A Delsarte–Yudin test of the axes through the roots of A₅ as a ground state of exp(−4r²) on ℝP⁴

N = 15 undirected axes in ℝ⁵ act as classical particles. Two at an angle θ have the distance r = sin θ. The energy E sums exp(−4r²) over all 105 pairs, and E₀ is its minimum. The candidate is the axes through the roots of A₅, normalized.

Bounds are rounded outwards (lower ones down, upper ones up). Unlike other decimals, differences from a bound (also as percentages) use its printed value.

The Coxeter number is 6, so there are 5 × 6 roots. Each has its negative, 2 × 6 − 4 = 8 roots at 60°, as many at 120°, and the rest at 90°. Opposite points share an axis, so the counts at ± each inner product are added and halved.

With t = cos²θ, a pair has f(t) = exp(4t − 4). The zonal polynomials of ℝP⁴ are P₁ = (5t − 1)/4, P₂ = (21t² − 14t + 1)/8, P₃ = (429t³ − 495t² + 135t − 5)/64, … Decimals are calculated from unrounded values, and then rounded.
t | partners n | f | P₁ | P₂ | P₃
0 | 6 | 0.018316 | −1/4 | 1/8 | −5/64
1/4 | 8 | 0.049787 | 1/16 | −19/128 | 289/4096
So E/N = ½ Σ n f = 0.2541. The candidate's structure factors S_k = 1 + Σ n P_k are S₁ = 0, S₂ = 9/16, S₃ = 561/512, so it's a 1-design. Any configuration's S_k are sums of squares, and for h = Σ c_k P_k,
2E/N = 15c₀ − h(1) + Σ n (f − h) + Σ_(k≥1) c_k S_k.
A bound needs h ≤ f and c₁, c₂, … ≥ 0.

Interpolating f at its own 0, 1/4, 1/4 gives Newton coefficients 0.018316, 0.12589, 0.29305, and h = 0.053959 + 0.19839 P₁ + 0.11164 P₂. It proves E₀/N ≥ 0.2226, and misses the candidate by (c₂S₂)/2 ≈ 0.032.

With S₁ = 0 the 14 partners have the mean t = 1/7, so Jensen's inequality suggests a tangent there. At t = 1/7, f = 0.032433 and f′ = 0.12973, so the tangent is h = 0.039847 + 0.10379 P₁. The slack f − h = (t − 1/7)² f⁽²⁾(ξ)/2 is nonnegative, like every derivative of f. Hence E₀/N ≥ (15c₀ − h(1))/2 ≈ (15 × 0.039847 − 0.1436)/2, and
0.2270 ≤ E₀/N ≤ 0.2541.

These bounds differ by 0.0271, which is 13% of the 0.213 saved over random positions. Of the slack, 48.9% comes from t = 0 and 51.1% from t = 1/4. The candidate is not a ground state: numerical descent reaches a verified E/N ≤ 0.2305, which is below the candidate's E/N by 0.0236, or 87% of the gap. So 0.2270 ≤ E₀/N ≤ 0.2305.